Raising a lower bound a few Pauli strings at a time: 2 electrons in 4 orbitals of the molecule NC(O)=S

The molecule CH₃NOS (SMILES NC(O)=S). Bond lengths in Å: N–C 1.34; C–S 1.64. We keep 2 electrons in 4 localized RHF/6-31G orbitals, and freeze the other 38. Filled in the mean field: 1 = π(N–C). Empty: 2 = π*(N–C–S), 3 = outer p(N), 4 = outer σ(N–C). Outer orbitals lie beyond the valence shells.

Let a_p and b_p remove an up and a down electron from orbital p, and E_pq = a_p†a_q + b_p†b_q. Then H = Σ h_pq E_pq + ½ Σ (pq|rs) (E_pq E_rs − δ_qr E_ps) is defined by these rounded integrals, with h_pq = h_qp and (pq|rs) = (qp|rs) = (rs|pq). Any others are set to zero. That can drop small repulsion integrals, apart from their mean field, which we add to h. With that and the rounding, this H is only a model of the active space. Energies are in millihartree.
h11 = −1101, h22 = −508, h33 = −25, h44 = 299, h12 = −99, h13 = 129, h23 = 27
(11|11) = 589, (11|22) = 378, (11|33) = 526, (11|44) = 459, (22|22) = 478, (22|33) = 325, (22|44) = 336, (33|33) = 507, (33|44) = 423, (44|44) = 421
(12|12) = 74, (13|13) = 107, (14|14) = 46, (23|23) = 35, (24|24) = 5, (34|34) = 67
(11|12) = 99, (11|13) = −129, (11|23) = −78, (22|12) = −44, (22|13) = −59, (22|23) = 4, (33|12) = 98, (33|13) = −109, (33|23) = −73, (44|12) = 47, (44|13) = −45, (44|23) = −35
(12|13) = −48, (12|23) = −42, (13|23) = 50, (14|24) = 4, (14|34) = 45

Number the spin orbitals so that c_p = a_p and c_(p+4) = b_p. The Jordan–Wigner transformation gives each a qubit, with c_j = Z_1⋯Z_(j−1)(X_j + iY_j)/2, so that its occupation is (1 − Z_j)/2. Then H is the average of this sum and its image under the exchange of up and down, j ↔ j + 4:
1443.75 − 443 Z1 − 713 Z2 − 1398 Z3 − 1668.5 Z4 + 46.5 Y1Y2 + 46.5 X1X2 − 96.5 Y2Y3 − 96.5 X2X3 + 152 Z1Z2 + 209.5 Z1Z3 + 206.5 Z1Z4 + 147.25 Z1Z5 + 189 Z1Z6 + 263 Z1Z7 + 229.5 Z1Z8 + 8.5 Y1Y3 + 8.5 X1X3 + 145 Z2Z3 + 165.5 Z2Z4 + 119.5 Z2Z6 + 162.5 Z2Z7 + 168 Z2Z8 + 178 Z3Z4 + 126.75 Z3Z7 + 211.5 Z3Z8 + 105.25 Z4Z8 − 95.5 Y1Z2Y3 − 95.5 X1Z2X3 + 15 Z1Y2Y3 + 15 Z1X2X3 − 49.5 Y1Y2Z5 − 49.5 X1X2Z5 + 39 Z1Y6Y7 + 39 Z1X6X7 − 24 Y1Y2Z3 − 21.5 Y1Y2Z4 + 22 Y1Y2Z6 − 49 Y1Y2Z7 − 23.5 Y1Y2Z8 − 24 X1X2Z3 − 21.5 X1X2Z4 + 22 X1X2Z6 − 49 X1X2Z7 − 23.5 X1X2Z8 − 2 Y2Y3Z6 − 2 X2X3Z6 + 17.5 Y2Y3Z4 + 36.5 Y2Y3Z7 + 17.5 Y2Y3Z8 + 17.5 X2X3Z4 + 36.5 X2X3Z7 + 17.5 X2X3Z8 + 64.5 Y1Z2Y3Z5 + 64.5 X1Z2X3Z5 + 18.5 Y1Y2Y5Y6 + 37 Y1Y2X5X6 − 21 Y1Y2Y6Y7 − 21 Y1Y2X6X7 + 45 Y1Z2Y3Z4 + 29.5 Y1Z2Y3Z6 + 54.5 Y1Z2Y3Z7 + 22.5 Y1Z2Y3Z8 + 18.5 X1X2X5X6 − 21 X1X2Y6Y7 − 21 X1X2X6X7 + 45 X1Z2X3Z4 + 29.5 X1Z2X3Z6 + 54.5 X1Z2X3Z7 + 22.5 X1Z2X3Z8 + 8.75 Y2Y3Y6Y7 + 17.5 Y2Y3X6X7 + 8.75 X2X3X6X7 + 16.75 Y3Y4Y7Y8 + 33.5 Y3Y4X7X8 + 16.75 X3X4X7X8 − 24 Y1Z2Y3Y5Y6 − 24 X1Z2X3Y5Y6 − 24 Y1Z2Y3X5X6 + 25 Y1Z2Y3Y6Y7 + 25 Y1Z2Y3X6X7 − 24 X1Z2X3X5X6 + 25 X1Z2X3Y6Y7 + 25 X1Z2X3X6X7 + 26.75 Y1Z2Y3Y5Z6Y7 + 53.5 Y1Z2Y3X5Z6X7 + 22.5 Y1Z2Z3Y4Y7Y8 + 22.5 Y1Z2Z3Y4X7X8 + 26.75 X1Z2X3X5Z6X7 + 22.5 X1Z2Z3X4Y7Y8 + 22.5 X1Z2Z3X4X7X8 + 1.25 Y2Z3Y4Y6Z7Y8 + 2.5 Y2Z3Y4X6Z7X8 + 1.25 X2Z3X4X6Z7X8 + 2 Y1Z2Z3Y4Y6Z7Y8 + 2 Y1Z2Z3Y4X6Z7X8 + 2 X1Z2Z3X4Y6Z7Y8 + 2 X1Z2Z3X4X6Z7X8 + 11.5 Y1Z2Z3Y4Y5Z6Z7Y8 + 23 Y1Z2Z3Y4X5Z6Z7X8 + 11.5 X1Z2Z3X4X5Z6Z7X8

E₀ is the lowest energy of this finite-basis H for N↑ = 1 up and N↓ = 1 down electrons. ⟨H⟩ is linear in the moments, the expectation values of Pauli strings. As H is real, we can take the state to be real. Then strings with an odd number of Y's have moment zero, and so do those that change N↑ by an odd number. We also average the state over the exchange, so that images have the same moment. Minimizing ⟨H⟩ over all values of the moments that meet a chosen set of necessary conditions is a semidefinite program, and gives a lower bound (the moment or sum-of-squares hierarchy, or bootstrap).

The conditions that we impose are:
- Box bounds: every moment is within ±1.
- The square O†O has ⟨O†O⟩ ≥ 0 for every real combination O of the operators in a chosen basis, so that their moment matrix ⟨A†B⟩ is positive semidefinite. The basis can hold 1 and any string that is quadratic in the fermions: a single Z, or X or Y on each of two qubits with Z's between them, times i if it has one Y. The matrix has two blocks: mixed, for those that change N↑ by one, and same-spin, for the others. A moment enters the program when it first appears in H or in a condition, so a larger basis can bring new unknowns. So we test a candidate on the known part of its matrix, leaving out the operators whose products with it are new moments.
- Sum rules: ⟨(2N↑ − 2)P⟩ = ⟨(2N↓ − 2)P⟩ = 0 for every operator P that the basis can hold, where 2N↑ = 4 − Z1 − Z2 − Z3 − Z4 and 2N↓ = 4 − Z5 − Z6 − Z7 − Z8.

This H is small enough to diagonalize, so we do that first. To make a trial state, we take the main kets of the exact lowest state, and optimize and round their amplitudes. This trial state, which we don't normalize, gives an upper bound. Its kets give the qubits in order, with Z = 1 on 0 and Z = −1 on 1.
ψ = 500|10001000⟩ − 37|01000100⟩ − 24|00100010⟩ + 17|00100100⟩ + 17|01000010⟩ − 10|01001000⟩ − 10|10000100⟩ − 8|00010001⟩ − 2|00101000⟩ − 2|10000010⟩
Its energy is U ≈ −1627.458, and its correlation energy, counted from its first ket, is 14.5. By the gap we mean U minus the lower bound, and by a gain or loss a rise or fall of the lower bound. We also use E₀ to judge our progress and decide when to stop.

We start with these operators in the basis:
Block same-spin: all but iY5X6, Y5Y6, iY5Z6X7, Y5Z6Y7, iY5Z6Z7X8, Y5Z6Z7Y8, X5X6, iX5Y6, X5Z6X7, iX5Z6Y7, X5Z6Z7X8, iX5Z6Z7Y8, iY6X7, Y6Y7, iY6Z7X8, Y6Z7Y8, X6X7, iX6Y7, X6Z7X8, iX6Z7Y8, iY7X8, Y7Y8, X7X8 and iX7Y8
The bound is then −2325.

At each step we look for single operators or small groups that would rule out the current minimizer, and shortlist them, mainly by cheap estimates that use ψ. We try each candidate by solving again, and keep the one that raises the bound most per operator. Those that we show or work through are picked afterwards: the winner, and a sample that favours large gains and violations. Choices are made before rounding, and ties or very near ties are broken arbitrarily. Gains, losses and computed bounds follow from the rounded gaps, so a very small gain or loss shows as zero. Moments, matrix entries, weights and other diagnostics are each rounded from unrounded values, so they can disagree in the last digits, or show as zero when small. Numbers are computed in floating point unless they are called proved. Proved bounds are rounded outwards, and the windows between them come from the printed numbers, as do percentages. By the minimizer we mean the optimal moments, taken near their analytic centre if they aren't unique.

In tables, O combines the new operators, and perhaps some already in the basis, so that its square has a negative average at the minimizer.

Steps 1 to 4, showing only what we keep:
step | gap | add | O | ⟨O†O⟩ | in ψ | gain
1 | 698 | Y5Z6Y7 | Y2Y3 + X2X3 + Y5Z6Y7 | −3.0 | 1.0 | 172
2 | 526 | Y5Y6 | Y2Y3 + X2X3 − Y5Y6 | −3.0 | 1.0 | 116
3 | 410 | X5Z6X7 | Y2Y3 + X2X3 + X5Z6X7 | −2.9 | 1.0 | 95
4 | 315 | Y7Y8 | Y3Y4 + X3X4 + Y7Y8 | −3.0 | 1.0 | 94

The dual solution is a certificate: it writes ⟨H⟩ as the bound plus nonnegative terms, such as weighted squares. A term's slack is its value in ψ, so the slacks add up to the gap and show where the bound, or ψ, falls short. In a tight certificate, an operator's square can therefore have a large weight only if the operator nearly annihilates ψ. A certificate's split into squares isn't unique, so squares that we quote in different places can come from different splits.

Step 5. The gap is 221.4. We try 22 candidates, and show 8.
Terms with most slack, taking at most one from each block: 23(1 + ⟨Y1Z2Z3Y4X7X8⟩) has 23; 23(1 + ⟨X1Z2Z3X4X7X8⟩) has 23; 23(1 + ⟨Y1Z2Z3Y4X5Z6Z7X8⟩) has 22.
The off-diagonal moments that lower the minimizer's energy most, relative to ψ, are ⟨Y1Z2Z3Y4X7X8⟩ = −1 (0.00 in ψ; coefficient 22.5 in ⟨H⟩, counting every term with this moment), ⟨X1Z2Z3X4X7X8⟩ = −1 (0.00 in ψ; coefficient 22.5 in ⟨H⟩) and ⟨Y1Z2Z3Y4X5Z6Z7X8⟩ = −1 (−0.03 in ψ; coefficient 23 in ⟨H⟩).
add | O | ⟨O†O⟩ | in ψ | gain
Y5Z6Z7Y8 | Y2Z3Y4 + X2Z3X4 + Y5Z6Z7Y8 | −2.9 | 1.0 | 60.1
X5X6 | Y2Y3 + X2X3 − X5X6 | −2.9 | 1.0 | 56.0
X5X6, Y6Y7, X6X7 | Y2Y3 + X2X3 + 0.9 Y6Y7 + 0.9 X6X7 − 0.6 X5X6 | −9.1 | 0.51 | 94.3
X5Z6Z7X8 | Y2Z3Y4 + X2Z3X4 + X5Z6Z7X8 | −2.9 | 1.0 | 60.1
X5Z6Z7X8, Y6Z7Y8, X6Z7X8 | Y2Z3Y4 + X2Z3X4 + 0.9 Y6Z7Y8 + 0.9 X6Z7X8 + 0.6 X5Z6Z7X8 | −9.2 | 0.39 | 69.1
Y6Z7Y8 | Y2Z3Y4 + X2Z3X4 + Y6Z7Y8 | −2.9 | 1.0 | 7.5
X7X8 | X7X8 + 0.6 Y1Z2Z3Y4 + 0.6 X3X4 + 0.6 Y7Y8 | −1.6 | 0.89 | 63.4
iY2Z3Z4Z5Z6X7, Y2Z3Z4Z5Z6Y7, iX3Z4Z5Y6 | iY2Z3Z4Z5Z6X7 − 0.7 Y2Z3Z4Z5Z6Y7 + 0.7 iX3Z4Z5Y6 | −0.81 | 0.60 | 15.1
We keep X7X8.

Step 6. The gap is 158.0. We try 19 candidates, and show 9.
Terms with most slack: 23(1 + ⟨Y1Z2Z3Y4X5Z6Z7X8⟩) has 22; 21(1 − ⟨X1X2Y6Y7⟩) has 21; 21(1 − ⟨X1X2X6X7⟩) has 21.
(a) The minimizer has ⟨Y2Y3X6X7⟩ = −1 (0.01 in ψ; coefficient 17.5 in ⟨H⟩) and ⟨Z3⟩ = 0.99. For O = X3Z4Z5Z6X7 − 0.7 Y2Z3Z4Z5Y6 + 0.7 iX3Z4Z5Z6Y7,
⟨O†O⟩ = 1.98 + 1.4⟨Y2Y3X6X7⟩ − 1.4⟨Z3⟩ = 1.98 − 1.40 − 1.39 = −0.81, against 0.60 in ψ.
Adding Y2Z3Z4Z5Y6, X3Z4Z5Z6X7 and iX3Z4Z5Z6Y7 would constrain ⟨Y2Y3X6X7⟩, whose box-bound term has slack 18. They gain 15.1.
(b) The minimizer has ⟨Y1Z2Z3Y4Y6Z7Y8⟩ = −1 (0.00 in ψ; coefficient 2 in ⟨H⟩), ⟨Y1Z2Z3Y4X6Z7X8⟩ = −1 (0.00 in ψ; coefficient 2 in ⟨H⟩) and ⟨Z2Z4⟩ = 0.96. For O = Y2Z3Y4 + X2Z3X4 + Y5Z6Z7Y8,
⟨O†O⟩ = 3 − 2⟨Z2Z4⟩ + 2⟨Y1Z2Z3Y4Y6Z7Y8⟩ + 2⟨Y1Z2Z3Y4X6Z7X8⟩ = 3.00 − 1.92 − 2.00 − 2.00 = −2.92, against 1.0 in ψ.
Adding Y5Z6Z7Y8 would bring in the new moments ⟨Y1Z2Z3Y4X5X6⟩, ⟨Y1Z2Z3Y4Y6Y7⟩ and ⟨Y1Z2Z3Y4X6X7⟩, and constrain ⟨Y1Z2Z3Y4X5Z6Z7X8⟩, ⟨Y1Z2Z3Y4Y5Z6Z7Y8⟩, ⟨Y1Z2Z3Y4Y6Z7Y8⟩ and ⟨Y1Z2Z3Y4X6Z7X8⟩, whose box-bound terms have slack 22 + 11 + 2 + 2 = 37. It gains 37.9.
Gains from other candidates: X5X6 → 56.1; X5Z6Z7X8 → 37.9; X5Z6Z7X8, Y6Z7Y8 and X6Z7X8 → 46.9; Y6Y7 → 48.7; Y6Y7 and X6X7 → 80.4; X6X7 → 48.8; X6Z7X8 → 7.7.
We keep X5X6.

Step 7. The gap is 101.9. We try 18 candidates, and show 8.
Terms with most slack: 23(1 + ⟨Y1Z2Z3Y4X5Z6Z7X8⟩) has 22; 18(1 + ⟨Y2Y3X6X7⟩) has 18.
Off the diagonal, the energy is lowered most by ⟨Y1Z2Z3Y4X5Z6Z7X8⟩ = −1 (−0.03 in ψ; coefficient 23 in ⟨H⟩), ⟨Y2Y3X6X7⟩ = −1 (0.01 in ψ; coefficient 17.5 in ⟨H⟩) and ⟨Y1Z2Z3Y4Y5Z6Z7Y8⟩ = −1 (−0.03 in ψ; coefficient 11.5 in ⟨H⟩).
The minimizer has ⟨Y2Y3Y6Y7⟩ = −1 (0.01 in ψ; coefficient 8.75 in ⟨H⟩), ⟨Y2Y3X6X7⟩ = −1 (0.01 in ψ; coefficient 17.5 in ⟨H⟩) and ⟨Z2Z3⟩ = 0.94. For O = Y2Y3 + X2X3 + Y6Y7,
⟨O†O⟩ = 3 − 2⟨Z2Z3⟩ + 2⟨Y2Y3Y6Y7⟩ + 2⟨Y2Y3X6X7⟩ = 3.00 − 1.88 − 2.00 − 2.00 = −2.88, against 1.1 in ψ.
Adding Y6Y7 would bring in 4 new moments, and constrain ⟨Y2Y3X6X7⟩ and ⟨Y2Y3Y6Y7⟩, whose box-bound terms have slack 18 + 9 = 27. It gains 27.4.
Other candidates:
add | O | ⟨O†O⟩ | in ψ | gain
Y5Z6Z7Y8 | Y2Z3Y4 + X2Z3X4 + Y5Z6Z7Y8 | −2.9 | 1.0 | 37.9
X5Z6Z7X8 | Y2Z3Y4 + X2Z3X4 + X5Z6Z7X8 | −2.9 | 1.0 | 37.9
X5Z6Z7X8, Y6Z7Y8, X6Z7X8 | Y2Z3Y4 + X2Z3X4 + 0.9 Y6Z7Y8 + 0.9 X6Z7X8 + 0.6 X5Z6Z7X8 | −9.1 | 0.39 | 46.9
Y6Y7, X6X7 | Y2Y3 + X2X3 + Y6Y7 + X6X7 | −7.8 | 0.16 | 38.1
X6X7 | Y2Y3 + X2X3 + X6X7 | −2.9 | 1.1 | 27.4
X6Z7X8 | Y2Z3Y4 + X2Z3X4 + X6Z7X8 | −2.9 | 1.0 | 7.7
iY2Z3Z4Z5Z6X7, Y2Z3Z4Z5Z6Y7, iX3Z4Z5Y6 | iY2Z3Z4Z5Z6X7 − 0.7 Y2Z3Z4Z5Z6Y7 + 0.7 iX3Z4Z5Y6 | −0.81 | 0.60 | 15.0
We keep Y5Z6Z7Y8.

Step 8. The gap is 64.0. We try 19 candidates, and show 10.
Terms with most slack: 18(1 + ⟨Y2Y3X6X7⟩) has 18; 12(1 + ⟨X1Z2Z3X4X5Z6Z7X8⟩) has 11.
(a) The minimizer has ⟨Y2Y3X6X7⟩ = −1 (0.01 in ψ; coefficient 17.5 in ⟨H⟩), ⟨X2X3X6X7⟩ = −1 (0.01 in ψ; coefficient 8.75 in ⟨H⟩) and ⟨Z2Z3⟩ = 0.94. For O = Y2Y3 + X2X3 + X6X7,
⟨O†O⟩ = 3 − 2⟨Z2Z3⟩ + 2⟨Y2Y3X6X7⟩ + 2⟨X2X3X6X7⟩ = 3.00 − 1.88 − 2.00 − 2.00 = −2.88, against 1.1 in ψ.
Adding X6X7 would bring in the new moments ⟨X1Z2Z3X4X6X7⟩, ⟨Y2Z3Y4X6X7⟩ and ⟨X2Z3X4X6X7⟩, and constrain ⟨Y2Y3X6X7⟩ and ⟨X2X3X6X7⟩, whose box-bound terms have slack 18 + 9 = 27. It gains 27.4.
(b) The minimizer has ⟨Y2Y3Y6Y7⟩ = −1 (0.01 in ψ; coefficient 8.75 in ⟨H⟩). For O = Y2Y3 + X2X3 + Y6Y7,
⟨O†O⟩ = 3 − 2⟨Z2Z3⟩ + 2⟨Y2Y3Y6Y7⟩ + 2⟨Y2Y3X6X7⟩ = 3.00 − 1.88 − 2.00 − 2.00 = −2.88, against 1.1 in ψ.
Adding Y6Y7 would bring in the new moments ⟨X1Z2Z3X4Y6Y7⟩, ⟨Y2Z3Y4Y6Y7⟩ and ⟨X2Z3X4Y6Y7⟩, and constrain ⟨Y2Y3X6X7⟩ and ⟨Y2Y3Y6Y7⟩, whose box-bound terms have slack 18 + 9 = 27. It gains 27.4.
Gains from other candidates: X5Z6Z7X8 → 15.0; X5Z6Z7X8, Y6Z7Y8 and X6Z7X8 → 20.0; Y6Y7 and X6X7 → 38.2; Y6Z7Y8 → 5.6; Y6Z7Y8 and X6Z7X8 → 9.0; X6Z7X8 → 5.6; Y2Z3Z4Z5Y6, X3Z4Z5Z6X7 and iX3Z4Z5Z6Y7 → 14.9; iY2Z3Z4Z5Z6X7, Y3Z4Z5Y6 and iX3Z4Z5Y6 → 14.9.
We keep X6X7.

Step 9. The gap is 36.6. We try 17 candidates.
Off the diagonal, the energy is lowered most by ⟨X1Z2Z3X4X5Z6Z7X8⟩ = −1 (−0.03 in ψ; coefficient 11.5 in ⟨H⟩), ⟨Y2Y3Y6Y7⟩ = −1 (0.01 in ψ; coefficient 8.75 in ⟨H⟩), ⟨Y1Y2X5X6⟩ = −0.28 (−0.15 in ψ; coefficient 37 in ⟨H⟩) and ⟨Y1Y2Y5Y6⟩ = −0.28 (−0.15 in ψ; coefficient 18.5 in ⟨H⟩).
As a check, we then solve for each operator not yet in block same-spin, with these gains: iY5X6 → 0.0; iY5Z6X7 → 0.1; iY5Z6Z7X8 → 0.0; iX5Y6 → 0.0; iX5Z6Y7 → 0.1; X5Z6Z7X8 → 15.1; iX5Z6Z7Y8 → 0.0; iY6X7 → 0.1; Y6Y7 → 10.8; iY6Z7X8 → 0.0; Y6Z7Y8 → 5.6; iX6Y7 → 0.1; X6Z7X8 → 5.6; iX6Z7Y8 → 0.0; iY7X8 → 0.0; iX7Y8 → 0.0.
The best of these is also the best of our candidates. We keep X5Z6Z7X8.

Step 10. The gap is 21.53. We try 16 candidates, and show 7.
(a) The minimizer has ⟨Y2Y3Y6Y7⟩ = −1 (0.01 in ψ; coefficient 8.75 in ⟨H⟩) and ⟨Z3⟩ = 0.99. For O = Y2Y3 − 0.7 iY2X3 + 0.7 Y6Y7,
⟨O†O⟩ = 1.98 − 1.4⟨Z3⟩ + 1.4⟨Y2Y3Y6Y7⟩ = 1.98 − 1.39 − 1.40 = −0.81, against 0.60 in ψ.
Adding Y6Y7 would bring in the new moments ⟨Y2Z3Y4Y6Y7⟩ and ⟨X2Z3X4Y6Y7⟩, and constrain ⟨Y2Y3Y6Y7⟩, whose box-bound term has slack 8.8. It gains 10.82.
(b) The minimizer has ⟨Y2Z3Y4X6Z7X8⟩ = −1 (0.00 in ψ; coefficient 2.5 in ⟨H⟩), ⟨Y2Z3Y4Y6Z7Y8⟩ = −1 (0.00 in ψ; coefficient 1.25 in ⟨H⟩), ⟨X2Z3X4X6Z7X8⟩ = −1 (0.00 in ψ; coefficient 1.25 in ⟨H⟩) and ⟨Z2Z4⟩ = 0.95. For O = Y2Z3Y4 + X2Z3X4 + Y6Z7Y8 + X6Z7X8,
⟨O†O⟩ = 4 − 4⟨Z2Z4⟩ + 2⟨Y2Z3Y4Y6Z7Y8⟩ + 4⟨Y2Z3Y4X6Z7X8⟩ + 2⟨X2Z3X4X6Z7X8⟩ = 4.00 − 3.80 − 2.00 − 4.00 − 2.00 = −7.80, against 0.08 in ψ.
Adding Y6Z7Y8 and X6Z7X8 would bring in the new moments ⟨Y2Z3Y4Y6Y7⟩ and ⟨X2Z3X4Y6Y7⟩, and constrain ⟨Y2Z3Y4X6Z7X8⟩, ⟨Y2Z3Y4Y6Z7Y8⟩ and ⟨X2Z3X4X6Z7X8⟩, whose box-bound terms have slack 2.5 + 1.3 + 1.3 = 5.1. They gain 5.01, and separately they gain 3.63 and 3.63.
Gains from other candidates: Y6Z7Y8 → 3.63; X6Z7X8 → 3.63; iY2Z3Z4Z5X6, Y3Z4Z5Z6Y7 and iX3Z4Z5Z6Y7 → 7.58; iY2Z3Z4Z5X6, Y4Z5Z6Z7Y8 and iX4Z5Z6Z7Y8 → 1.20; iY2Z3Z4Z5Z6X7, Y2Z3Z4Z5Z6Y7 and X3Z4Z5X6 → 7.58.
We keep Y6Y7.

Step 11. The gap is 10.71. We try 12 candidates, and show 7.
Terms with most slack: the square of Y1Y2 + X1X2 − 0.99 iY1X2 − 1.54 + … with weight 26 has 4.2; 2.5(1 + ⟨Y2Z3Y4X6Z7X8⟩) has 2.5.
Off the diagonal, the energy is lowered most by ⟨Y1Y2X5X6⟩ = −0.29 (−0.15 in ψ; coefficient 37 in ⟨H⟩), ⟨Y1Y2Y5Y6⟩ = −0.29 (−0.15 in ψ; coefficient 18.5 in ⟨H⟩), ⟨X1X2X5X6⟩ = −0.29 (−0.15 in ψ; coefficient 18.5 in ⟨H⟩) and ⟨Y2Z3Y4X6Z7X8⟩ = −1 (0.00 in ψ; coefficient 2.5 in ⟨H⟩).
add | O | ⟨O†O⟩ | in ψ | gain
Y6Z7Y8 | Y2Z3Y4 + X2Z3X4 + Y6Z7Y8 | −2.9 | 1.0 | 3.63
Y6Z7Y8, X6Z7X8 | Y2Z3Y4 + X2Z3X4 + Y6Z7Y8 + X6Z7X8 | −7.8 | 0.08 | 5.01
X6Z7X8 | Y2Z3Y4 + X2Z3X4 + X6Z7X8 | −2.9 | 1.0 | 3.63
Y2Z3Z4Z5Y6, iY4Z5Z6Z7X8, X4Z5Z6Z7X8 | X4Z5Z6Z7X8 − 0.7 Y2Z3Z4Z5Y6 + 0.7 iY4Z5Z6Z7X8 | −0.82 | 0.58 | 2.39
iY2Z3Z4Z5Z6Z7X8, Y4Z5Y6, iX4Z5Y6 | iX4Z5Y6 + 0.7 iY2Z3Z4Z5Z6Z7X8 − 0.7 Y4Z5Y6 | −0.82 | 0.58 | 2.39
X2Z3Z4Z5X6, iY4Z5Z6Z7X8, Y4Z5Z6Z7Y8 | Y4Z5Z6Z7Y8 − 0.7 X2Z3Z4Z5X6 − 0.7 iY4Z5Z6Z7X8 | −0.82 | 0.58 | 2.39
iX2Z3Z4Z5Z6Z7Y8, iY4Z5X6, X4Z5X6 | iY4Z5X6 + 0.7 iX2Z3Z4Z5Z6Z7Y8 + 0.7 X4Z5X6 | −0.82 | 0.58 | 2.39
We keep Y6Z7Y8.

If a square averages to −v at the minimizer, forcing it up to zero should raise the bound by about kv²/2, where k is its stiffness. A new operator often gains more than that, since it allows other squares too. One extra solve gives the stiffness of every square: 1/k = gᵀ(∇²Φ)⁻¹g, where g is the gradient of that average with respect to the independent moments, and Φ = −μ Σ log det is the interior-point solver's barrier, summed over the blocks and scalar inequalities, at the central path's point with μ = gap/200. These estimates can be a poor guide, so we leave them out at steps where box bounds account for much of the gap, and out of a step's table, or its set of worked examples, if that has an estimate far above the gap.

Step 12. The gap is 7.08. We try 13 candidates, and show 5.
Off the diagonal, the energy is lowered most by ⟨Y1Y2X5X6⟩ = −0.29 (−0.15 in ψ; coefficient 37 in ⟨H⟩), ⟨Y1Y2Y5Y6⟩ = −0.29 (−0.15 in ψ; coefficient 18.5 in ⟨H⟩) and ⟨X1X2X5X6⟩ = −0.29 (−0.15 in ψ; coefficient 18.5 in ⟨H⟩).
add | lowest eigenvector of the enlarged matrix | eigenvalue −v | eigenvector's square in ψ | k | kv²/2 | gain
X6Z7X8 | 0.7 X2Z3X4 + 0.6 X6Z7X8 + 0.3 Y6Z7Y8 + 0.2 Y2Z3Y4 + … | −0.70 | 0.085 | 65 | 16 | 1.38
iX2Z3Z4Z5Y6, iY4Z5Z6Z7X8, Y4Z5Z6Z7Y8 | 0.7 iY4Z5Z6Z7X8 + 0.5 iX2Z3Z4Z5Y6 − 0.5 Y4Z5Z6Z7Y8 | −0.41 | 0.30 | 91 | 7.6 | 1.20
iX2Z3Z4Z5Y6, iY4Z5Z6Z7X8, X4Z5Z6Z7X8 | 0.7 iY4Z5Z6Z7X8 + 0.5 iX2Z3Z4Z5Y6 + 0.5 X4Z5Z6Z7X8 | −0.41 | 0.30 | 91 | 7.6 | 1.20
X2Z3Z4Z5Z6Z7X8, iY4Z5X6, Y4Z5Y6 | 0.7 Y4Z5Y6 − 0.5 X2Z3Z4Z5Z6Z7X8 − 0.5 iY4Z5X6 | −0.38 | 0.32 | 86 | 6.2 | 0.88
X2Z3Z4Z5Z6Z7X8, Y4Z5Y6, iX4Z5Y6 | 0.7 Y4Z5Y6 − 0.5 X2Z3Z4Z5Z6Z7X8 − 0.5 iX4Z5Y6 | −0.41 | 0.30 | 91 | 7.6 | 1.20
We keep X6Z7X8.

Step 13. The gap is 5.70.
We find no single operator or small group that rules out the minimizer.
A larger group can help where its members can't. So when progress is slow, we may also add many of a block's operators at once, and repeatedly drop those that the certificate needs least. Of the groups along the way that are small enough for one step (never over 14) and keep over 15% of the gain that the pruning starts with, we take the one that gains most per operator. Blocks that lack fewer than four operators are left out. A dash means that the operators added gain too little to be worth pruning, or that pruning left no such group. In block mixed the pruning starts from only 40 of the missing operators.
block | missing operators | gain from all | group left by pruning | its gain | per operator
same-spin | 12 | 0.00 | – | – | –
mixed | 64 | 5.70 | X1Z2Z3Z4X5, iY2Z3Z4Z5X6, Y2Z3Z4Z5Y6, iX2Z3Z4Z5Y6 | 3.23 | 0.81
We keep X1Z2Z3Z4X5, iY2Z3Z4Z5X6, Y2Z3Z4Z5Y6 and iX2Z3Z4Z5Y6.

Step 14. The gap is 2.467. We try 22 candidates, and show 8.
Terms with most slack: the square of Y1Y2 + X1X2 − 0.98 iY1X2 + 0.98 iX1Y2 + … with weight 26 has 1.4; the square of Y2Z3Z4Z5Y6 − 0.5 iY2Z3Z4Z5X6 − 0.5 iX2Z3Z4Z5Y6 − 0.19 X1Z2Z3Z4X5 with weight 91 has 0.5.
add | eigenvector | −v | in ψ | k | kv²/2 | gain
iY1Z2Z3Z4Z5X6, iX1Z2Z3Z4Z5Y6 | 0.8 Y2Z3Z4Z5Y6 − 0.4 iX2Z3Z4Z5Y6 − 0.4 iY2Z3Z4Z5X6 + 0.2 iY1Z2Z3Z4Z5X6 + … | −0.0064 | 0.0035 | 36000 | 0.74 | 0.643
Y1Z2Z3Z4Z5Y6 | 0.8 Y2Z3Z4Z5Y6 − 0.4 iX2Z3Z4Z5Y6 − 0.4 iY2Z3Z4Z5X6 + 0.04 Y1Z2Z3Z4Z5Y6 + … | −0.0014 | 0.0035 | 160000 | 0.16 | 0.160
Y1Z2Z3Z4Z5Y6, X1Z2Z3Z4Z5X6 | 0.8 Y2Z3Z4Z5Y6 − 0.4 iX2Z3Z4Z5Y6 − 0.4 iY2Z3Z4Z5X6 + 0.2 X1Z2Z3Z4Z5X6 + … | −0.0060 | 0.0036 | 47000 | 0.85 | 0.666
X1Z2Z3Z4Z5X6 | 0.8 Y2Z3Z4Z5Y6 − 0.4 iX2Z3Z4Z5Y6 − 0.4 iY2Z3Z4Z5X6 + 0.06 X1Z2Z3Z4Z5X6 + … | −0.0037 | 0.0046 | 56000 | 0.38 | 0.405
X1Z2Z3Z4Z5X6, iX1Z2Z3Z4Z5Y6 | 0.7 Y2Z3Z4Z5Y6 − 0.4 iY2Z3Z4Z5X6 + 0.4 X1Z2Z3Z4Z5X6 + 0.4 iX1Z2Z3Z4Z5Y6 + … | −0.024 | 0.0039 | 2700 | 0.78 | 1.092
iY2Z3Z4X5, X2Z3Z4X5 | 0.7 Y2Z3Z4Z5Y6 − 0.4 iX2Z3Z4Z5Y6 + 0.4 X2Z3Z4X5 + 0.4 iY2Z3Z4X5 + … | −0.024 | 0.0039 | 2700 | 0.78 | 1.092
Y2Z3Z4Y5, X2Z3Z4X5 | 0.8 Y2Z3Z4Z5Y6 − 0.4 iY2Z3Z4Z5X6 − 0.4 iX2Z3Z4Z5Y6 + 0.2 X2Z3Z4X5 + … | −0.0060 | 0.0036 | 47000 | 0.85 | 0.666
X2Z3Z4X5 | 0.8 Y2Z3Z4Z5Y6 − 0.4 iY2Z3Z4Z5X6 − 0.4 iX2Z3Z4Z5Y6 + 0.06 X2Z3Z4X5 + … | −0.0037 | 0.0046 | 56000 | 0.38 | 0.405
We keep X1Z2Z3Z4Z5X6 and iX1Z2Z3Z4Z5Y6.

Step 15. The gap is 1.375. We try 15 candidates, and show 7.
Off the diagonal, the energy is lowered most by ⟨Y1Y2X5X6⟩ = −0.161 (−0.146 in ψ; coefficient 37 in ⟨H⟩), ⟨Y1Z2Y3X5Z6X7⟩ = −0.104 (−0.095 in ψ; coefficient 53.5 in ⟨H⟩) and ⟨Y1Y2Y5Y6⟩ = −0.161 (−0.146 in ψ; coefficient 18.5 in ⟨H⟩).
add | eigenvector | −v | in ψ | k | kv²/2 | gain
iY1Z2Z3Z4Z5X6 | 0.8 Y2Z3Z4Z5Y6 − 0.4 iY2Z3Z4Z5X6 − 0.4 iX2Z3Z4Z5Y6 + 0.07 iY1Z2Z3Z4Z5X6 + … | −0.00011 | 0.0018 | 1100000 | 0.007 | 0.018
iY2Z3Z4X5, Y3Z4Z5Y6, iX3Z4Z5Y6 | 0.7 Y2Z3Z4Z5Y6 − 0.3 iX2Z3Z4Z5Y6 − 0.3 iY2Z3Z4Z5X6 − 0.3 iX3Z4Z5Y6 + … | −0.0017 | 0.0010 | 160000 | 0.23 | 0.352
Y2Z3Z4Y5 | 0.7 Y2Z3Z4Z5Y6 − 0.4 iY2Z3Z4Z5X6 + 0.4 X1Z2Z3Z4Z5X6 − 0.04 Y2Z3Z4Y5 + … | −0.00044 | 0.0020 | 130000 | 0.013 | 0.028
iY2Z3Z4Z5Z6X7 | 0.8 Y2Z3Z4Z5Y6 − 0.4 iY2Z3Z4Z5X6 − 0.4 iX2Z3Z4Z5Y6 − 0.009 iY2Z3Z4Z5Z6X7 + … | −0.000086 | 0.0018 | 7900000 | 0.029 | 0.024
iY2Z3Z4Z5Z6X7, Y2Z3Z4Z5Z6Y7 | 0.7 Y2Z3Z4Z5Y6 − 0.4 iY2Z3Z4Z5X6 − 0.3 iY2Z3Z4Z5Z6X7 + 0.3 Y2Z3Z4Z5Z6Y7 + … | −0.0018 | 0.00072 | 180000 | 0.29 | 0.437
iY3Z4Z5X6, iX3Z4Z5Y6 | 0.7 Y2Z3Z4Z5Y6 − 0.5 iY2Z3Z4Z5X6 − 0.2 iX3Z4Z5Y6 + 0.2 iY3Z4Z5X6 + … | −0.0021 | 0.00032 | 110000 | 0.24 | 0.426
iX3Z4Z5Y6 | 0.8 Y2Z3Z4Z5Y6 − 0.4 iY2Z3Z4Z5X6 − 0.3 iX2Z3Z4Z5Y6 − 0.01 iX3Z4Z5Y6 + … | −0.000095 | 0.0018 | 7400000 | 0.033 | 0.027
We keep iY2Z3Z4Z5Z6X7 and Y2Z3Z4Z5Z6Y7. To see why iY2Z3Z4Z5Z6X7 and Y2Z3Z4Z5Z6Y7 go together, note that iY2Z3Z4Z5Z6X7|10001000⟩ = Y2Z3Z4Z5Z6Y7|10001000⟩. So this ket of ψ is annihilated by iY2Z3Z4Z5Z6X7 − Y2Z3Z4Z5Z6Y7. Its square averages to 0.014 in ψ, against 1.0 for iY2Z3Z4Z5Z6X7 alone. The new certificate has iY2Z3Z4Z5Z6X7 in the square of Y2Z3Z4Z5Y6 − 0.64 iY2Z3Z4Z5X6 − 0.35 iX2Z3Z4Z5Y6 − 0.35 iY2Z3Z4Z5Z6X7 + 0.35 Y2Z3Z4Z5Z6Y7 + …, with weight 199.

Step 16. The gap is 0.938. We try 12 candidates, and show 7.
Terms with most slack: the square of Y1Z2Y3 − 0.99 iY1Z2X3 + 0.97 X1Z2X3 + 0.97 iX1Z2Y3 + … with weight 37 has 0.32; the square of Y2Z3Z4Z5Y6 − 0.64 iY2Z3Z4Z5X6 − 0.35 iX2Z3Z4Z5Y6 − 0.35 iY2Z3Z4Z5Z6X7 + … with weight 199 has 0.19.
The minimizer has ⟨Z3Z7⟩ = 0.978 (0.995 in ψ), ⟨Z3⟩ = 0.9924 and ⟨Y1Z2Y3X5Z6X7⟩ = −0.103. For O = Y3Z4Z5Z6Y7 − 0.5 iY3Z4Z5Z6X7 − 0.5 iX3Z4Z5Z6Y7 − 0.1 X1Z2Z3Z4X5,
⟨O†O⟩ = 1.51 − 2⟨Z3⟩ + 0.2⟨Y1Z2Y3X5Z6X7⟩ + 0.5⟨Z3Z7⟩ = 1.5100 − 1.9848 − 0.0206 + 0.4890 = −0.0064, against 0.0025 in ψ.
Adding iY3Z4Z5Z6X7, Y3Z4Z5Z6Y7 and iX3Z4Z5Z6Y7 would bring in 4 new moments, and give the enlarged matrix the lowest eigenvalue −0.0059, whose eigenvector's square has stiffness 24000, which suggests a gain of 0.42. They gain 0.213, and separately they gain 0.000, 0.000 and 0.000.
Gains from other candidates: iY2Z3Z4X5 → 0.007; Y2Z3Z4Y5 → 0.008; X2Z3Z4X5 → 0.003; X2Z3Z4Z5X6, X3Z4Z5X6 and iX3Z4Z5Y6 → 0.056; iX2Z3Z4Z5Z6Y7, Y3Z4Z5Z6Y7 and iX3Z4Z5Z6Y7 → 0.108; X3Z4Z5X6 and iX3Z4Z5Y6 → 0.047.
We keep iY3Z4Z5Z6X7, Y3Z4Z5Z6Y7 and iX3Z4Z5Z6Y7. Note that iY3Z4Z5Z6X7|10001000⟩ = Y3Z4Z5Z6Y7|10001000⟩. So this ket of ψ is annihilated by iY3Z4Z5Z6X7 − Y3Z4Z5Z6Y7. Its square averages to 0.014 in ψ, against 1.0 for iY3Z4Z5Z6X7 alone. The new certificate has iY3Z4Z5Z6X7 in the square of Y3Z4Z5Z6Y7 − 0.75 iY3Z4Z5Z6X7 − 0.51 Y2Z3Z4Z5Z6Y7 + 0.51 iY2Z3Z4Z5Z6X7 + …, with weight 62.

With 23 operators added, the bound is −1628.183 and the gap is 0.725. We stop here to keep the program small.

Gains from completing one block: same-spin → 0.264; mixed → 0.722.
Putting every allowed operator into the basis would leave a gap of 0.003.

The sum-of-squares certificate for the conditions that we chose, rounded to rational numbers and verified in exact arithmetic, proves E₀ ≥ −1628.184. These are some of its main squares:
weight | operator | slack
656 | Y3Y4 − 0.99 iY3X4 − 0.97 iX3Y4 − 0.96 X3X4 + … | 0.01
546 | Y1Z2Z3Y4 − iY1Z2Z3X4 + 0.1 X3X4 + 0.08 iX3Y4 + … | 0.07
378 | Y1Z2Y3 − 0.99 iY1Z2X3 − 0.28 X1X2 − 0.27 iX1Y2 + … | 0.10
192 | Y2Z3Z4Z5Y6 − 0.66 iY2Z3Z4Z5X6 − 0.4 iY2Z3Z4Z5Z6X7 + 0.4 Y2Z3Z4Z5Z6Y7 + … | 0.16
62 | Y3Z4Z5Z6Y7 − 0.75 iY3Z4Z5Z6X7 − 0.51 Y2Z3Z4Z5Z6Y7 + 0.5 iY2Z3Z4Z5Z6X7 + … | 0.03
40 | X3X4 + 0.78 iX3Y4 − 0.42 iX2Z3Y4 + 0.36 Y7Y8 + … | 0.17
Note that Y3Y4|10001000⟩ = iY3X4|10001000⟩. So this ket of ψ is annihilated by Y3Y4 − iY3X4. Its square averages to 0.001 in ψ, against 1.0 for Y3Y4 alone.
Note that Y1Z2Z3Y4|10001000⟩ = iY1Z2Z3X4|10001000⟩. So this ket of ψ is annihilated by Y1Z2Z3Y4 − iY1Z2Z3X4. Its square averages to 0.001 in ψ, against 1.0 for Y1Z2Z3Y4 alone.
Note that Y1Z2Y3|10001000⟩ = iY1Z2X3|10001000⟩. So this ket of ψ is annihilated by Y1Z2Y3 − iY1Z2X3. Its square averages to 0.014 in ψ, against 1.0 for Y1Z2Y3 alone.

With the trial state, we have proved −1628.184 ≤ E₀ ≤ −1627.457, a window of 0.727, or 5.0% of ψ's correlation energy. Our earlier diagonalization gave E₀ ≈ −1627.461, so the lower bound is off by 0.723 and the upper by 0.004.